Weighted Anderson clusters for the spin-½ Heisenberg strip of corner-sharing triangles with pendant spins

Each cell n ∈ ℤ has spins aₙ, bₙ and cₙ of length ½ (ħ = 1), and

H = Σₙ [aₙ·bₙ + bₙ·aₙ₊₁ − 0.5 aₙ·aₙ₊₁ + bₙ·cₙ].

Bound the ground-state energy per cell, e, by sharing each coupling among its copies in a finite cluster, equally and then optimally.

Gaps and percentage ranges come from the printed, rounded bounds, and the ranges are rounded outwards (lower ends down, upper ends up).

If the translates of K add up to H, then e is at least K's lowest level. All bounds are verified and rounded outwards. On the consecutive sites a₁, b₁, c₁, a₂ (written a₁…a₂), equal shares give

K = a₁·b₁ + b₁·a₂ − (1/2) a₁·a₂ + b₁·c₁.

For total spin 1, with a₁ + b₁ and a₁ + b₁ + c₁ of lengths (0, ½), (1, ½) or (1, 3/2), the matrix is [[−3/4, 3√3/8, √6/4], [3√3/8, −1/6, −√2/12], [√6/4, −√2/12, 7/24]]. The sectors of K begin at −0.875 for total spin 0 (2 multiplets), −1.375 for 1 (3) and 0.625 for 2 (1). So e ≥ −1.375.

On a₁…c₂, equal shares give

K = (1/2) (a₁·b₁ + a₂·b₂ + b₁·c₁ + b₂·c₂) + b₁·a₂ − (1/2) a₁·a₂.

The sectors of K begin at −1.234 for total spin 0 (5 multiplets), −1.433 for 1 (9), −0.823 for 2 (5) and 0.625 for 3 (1). So e ≥ −1.433.

The lowest multiplet has ⟨a₁·b₁⟩ = −0.36 and ⟨a₂·b₂⟩ = −0.24; ⟨b₁·c₁⟩ = −0.31 and ⟨b₂·c₂⟩ = −0.66. To first order, moving part of a positive coupling to a copy with a higher mean raises the level, though the joint optimum need not follow this for every copy. Optimizing and rounding gives

K = 0.8 a₁·b₁ + 0.2 a₂·b₂ + b₁·a₂ − 0.5 a₁·a₂ + 0.9 b₁·c₁ + 0.1 b₂·c₂.

The sectors of K begin at −1.317 for total spin 0, −1.3692 for 1, −1.190 for 2 and 0.625 for 3. So e ≥ −1.370. This cluster's −1.369 in the table below uses the shares before rounding.

Matrix-product states of bond dimension χ give e ≤ −1.291 (χ = 2), −1.3028 (χ = 4) and −1.3039 (χ = 8 to 48). For 13 of the 28 clusters tried, picked by their results, the table has the lower bound with equal shares, that level's total spin, and the bound with optimized shares. A gap is the distance to −1.3039 as a fraction of |e| ≈ 1.3039.

cluster | spins | states | equal shares | total spin | gap | optimized | gap | time
a₁…a₂ | 4 | 16 | −1.375 | 1 | 5.5% | −1.375 | 5.5% | 0.01 s
c₁…a₃ | 5 | 32 | −1.375 | degenerate | 5.5% | −1.375 | 5.5% | 0.01 s
a₁…c₂ | 6 | 64 | −1.433 | 1 | 9.9% | −1.369 | 5.0% | 0.02 s
a₁…a₃ | 7 | 128 | −1.343 | 3/2 | 3.0% | −1.333 | 2.2% | 0.02 s
a₁…b₃ | 8 | 256 | −1.392 | 1 | 6.8% | −1.333 | 2.2% | 0.1 s
a₁…c₃ | 9 | 512 | −1.375 | 3/2 | 5.5% | −1.330 | 2.0% | 0.1 s
a₁…a₄ | 10 | 1024 | −1.330 | 2 | 2.0% | −1.319 | 1.2% | 0.3 s
b₁…b₄ | 10 | 1024 | −1.414 | 1 | 8.4% | −1.330 | 2.0% | 0.2 s
c₁…c₄ | 10 | 1024 | −1.375 | degenerate | 5.5% | −1.330 | 2.0% | 0.2 s
a₁…b₄ | 11 | 2048 | −1.370 | 3/2 | 5.1% | −1.319 | 1.2% | 0.7 s
a₁…c₄ | 12 | 4096 | −1.353 | 2 | 3.8% | −1.318 | 1.1% | 1 s
a₁…a₅ | 13 | 8192 | −1.324 | 5/2 | 1.5% | −1.3125 | 0.66% | 6 s
a₁…b₅ | 14 | 16384 | −1.357 | 2 | 4.1% | −1.3124 | 0.65% | 8 s

So −1.3124 ≤ e ≤ −1.3039. The lower bound comes from the row a₁…b₅, by a separate certificate that is not printed. Optimized, a₁…a₄ already beats the −1.324 of 13 spins with equal shares. The cluster c₁…c₄, which cuts b₁·a₂, a₁·a₂, b₁·c₁ on the left and b₄·a₅, a₄·a₅ on the right, leaves an optimized gap of 0.0261, which is 1.7 times the 0.0151 of a₁…a₄, which cuts b₀·a₁, a₀·a₁ on the left and a₄·b₄, a₄·a₅ on the right. On a₁…b₄ optimizing gains 0.051. With the rest kept equal, reweighting aₙ·bₙ, bₙ·aₙ₊₁ and bₙ·cₙ alone recovers 97% of the unrounded gain; aₙ·aₙ₊₁ alone, 20% (separate gains need not add up).

On a₁…b₅, the rounded shares below, listed from left to right, prove e ≥ −1.3126. This cluster's −1.3124 in the table above uses the shares before rounding. At the optimum, some state of the lowest level gives all copies of a term one mean. The means are uncertified.

term | copies' means at equal shares | new shares | common mean at the optimum | trial state
aₙ·bₙ | −0.38, −0.30, −0.30, −0.29, −0.63 | 0.14, 0.27, 0.36, 0.23, 0 | −0.361 | −0.353
bₙ·aₙ₊₁ | −0.37, −0.38, −0.38, −0.30 | 0.22, 0.35, 0.29, 0.14 | −0.361 | −0.353
aₙ·aₙ₊₁ | 0.24, 0.22, 0.21, 0.17 | 0.04, −0.28, −0.28, 0.02 | 0.220 | 0.214
bₙ·cₙ | −0.48, −0.51, −0.51, −0.56 | 0.18, 0.31, 0.32, 0.19 | −0.481 | −0.490

The classical energy is −0.875, so fluctuations deepen it by 49.0 to 50.0%. Linear spin-wave theory gives −1.2696, above [−1.3124, −1.3039].

With coupling J on aₙ·bₙ, bₙ·aₙ₊₁ and bₙ·cₙ, the cluster a₁…c₂ has these rounded best shares. The upper bounds use χ ≤ 16.

J | equal-share bound | shares of aₙ·bₙ | bₙ·cₙ | e ≥ | e ≤
0.25 | −0.449 | 0.15, 0.1 | 0.2, 0.05 | −0.436 | −0.409
0.5 | −0.776 | 0.4, 0.1 | 0.45, 0.05 | −0.747 | −0.706
1.5 | −2.093 | 1.2, 0.3 | 1.4, 0.1 | −1.994 | −1.902
2 | −2.753 | 1.7, 0.3 | 1.9, 0.1 | −2.617 | −2.502